A renormalized lower bound for the spin-1 XY chain with rhombic anisotropy

Each site n ∈ ℤ has a spin Sₙ of length 1 (ħ = 1), and

H = Σₙ [−SˣₙSˣₙ₊₁ − 0.75 SʸₙSʸₙ₊₁ − 0.25 [(Sˣₙ)² − (Sʸₙ)²]].

Bound the ground-state energy per site, e, by consistent marginals that a matrix-product tensor compresses.

Bounds are rounded outwards (lower ones down, upper ones up). Gaps come from the printed numbers.

Take the matrix-product state with A(+) = [[−11, 5], [−5, 0]], A(0) = [[15, 0], [0, 5]] and A(−) = [[−11, −5], [5, 0]]. On the entries 11, 12, 22 of a symmetric M, its transfer map M → ΣAMAᵀ is [[467, 0, 50], [0, 25, 0], [50, 0, 25]], with leading eigenvalue 246 + √51341 ≈ 472.59. Contracting with the fixed point [[0.900, 0], [0, 0.100]] (shown rounded) on both sides gives ⟨SˣₙSˣₙ₊₁⟩ = 0.96319, ⟨SʸₙSʸₙ₊₁⟩ = 0.10705 and ⟨(Sˣₙ)² − (Sʸₙ)²⟩ = 0.48242, so e ≤ −1.1640. Bond dimension χ = 16 gives e ≤ −1.164852. The best product state found has −1.128906, which puts the correlation energy at about 0.035946. Gaps to −1.164852, in brackets below, are fractions of that.

Minimizing the energy over density matrices of a window whose left and right marginals agree gives e ≥ −1.308 on 2 sites (398%), −1.181 on 3 (45%), −1.1695 on 4 (13%) and −1.16580 on 5 (2.6%), the last in 2 s.

Beyond four sites, keep only ω = (1⊗W⊗1)ρ(1⊗W⊗1)ᵀ, of side 9χ², where W sends the inner spins to the product of their matrices: ++ → [[96, −55], [55, −25]], +0 → [[−165, 25], [−75, 0]], +− → [[146, 55], [55, 25]], 0+ → [[−165, 75], [−25, 0]], 00 → [[225, 0], [0, 25]], 0− → [[−165, −75], [25, 0]], −+ → [[146, −55], [−55, 25]], −0 → [[−165, −25], [75, 0]], −− → [[96, 55], [−55, −25]], and so on. If R and L multiply in one more spin's matrix on the right and on the left, the next length's ω′ ⪰ 0 has tr_right ω′ = (1⊗R)ω(1⊗R)ᵀ and tr_left ω′ = (L⊗1)ω(L⊗1)ᵀ. The state is also averaged over the rotation by π about z and the rotation by π about x, which the four-site ρ must respect. The true state meets all these conditions whatever the tensor, so each entry below is a lower bound on e. A column ends when it stalls, closes the gap or grows costly.

sites | side of ρ | the tensor above | a χ = 3 tensor with energy −1.164818
6 | 729 | −1.16520 (0.97%), 0.2 s | −1.16515 (0.83%), 2 s
8 | 6561 | −1.16501 (0.44%), 0.3 s | −1.164920 (0.19%), 4 s
12 | 3¹² | −1.16500 (0.41%), 0.7 s | −1.164907 (0.15%), 9 s
16 | 3¹⁶ | −1.16500 (0.41%), 1 s | −1.164907 (0.15%), 16 s

Compression leaves a gap of 0.000055 at best in this table, 17 times smaller than the 0.000948 of five full sites. A random χ = 2 tensor gives −1.16550 (1.8%) on 12 sites. Altogether −1.164907 ≤ e ≤ −1.164852. The lower bound comes from the table's entry for 16 sites and χ = 3, and the upper from the state with χ = 16, by separate certificates that are not printed.

uncertified mean | optimum on 16 sites, χ = 3 | a trial state of large χ
SˣₙSˣₙ₊₁ | 0.9661 | 0.9663
SʸₙSʸₙ₊₁ | 0.1055 | 0.1050
(Sˣₙ)² − (Sʸₙ)² | 0.4788 | 0.4790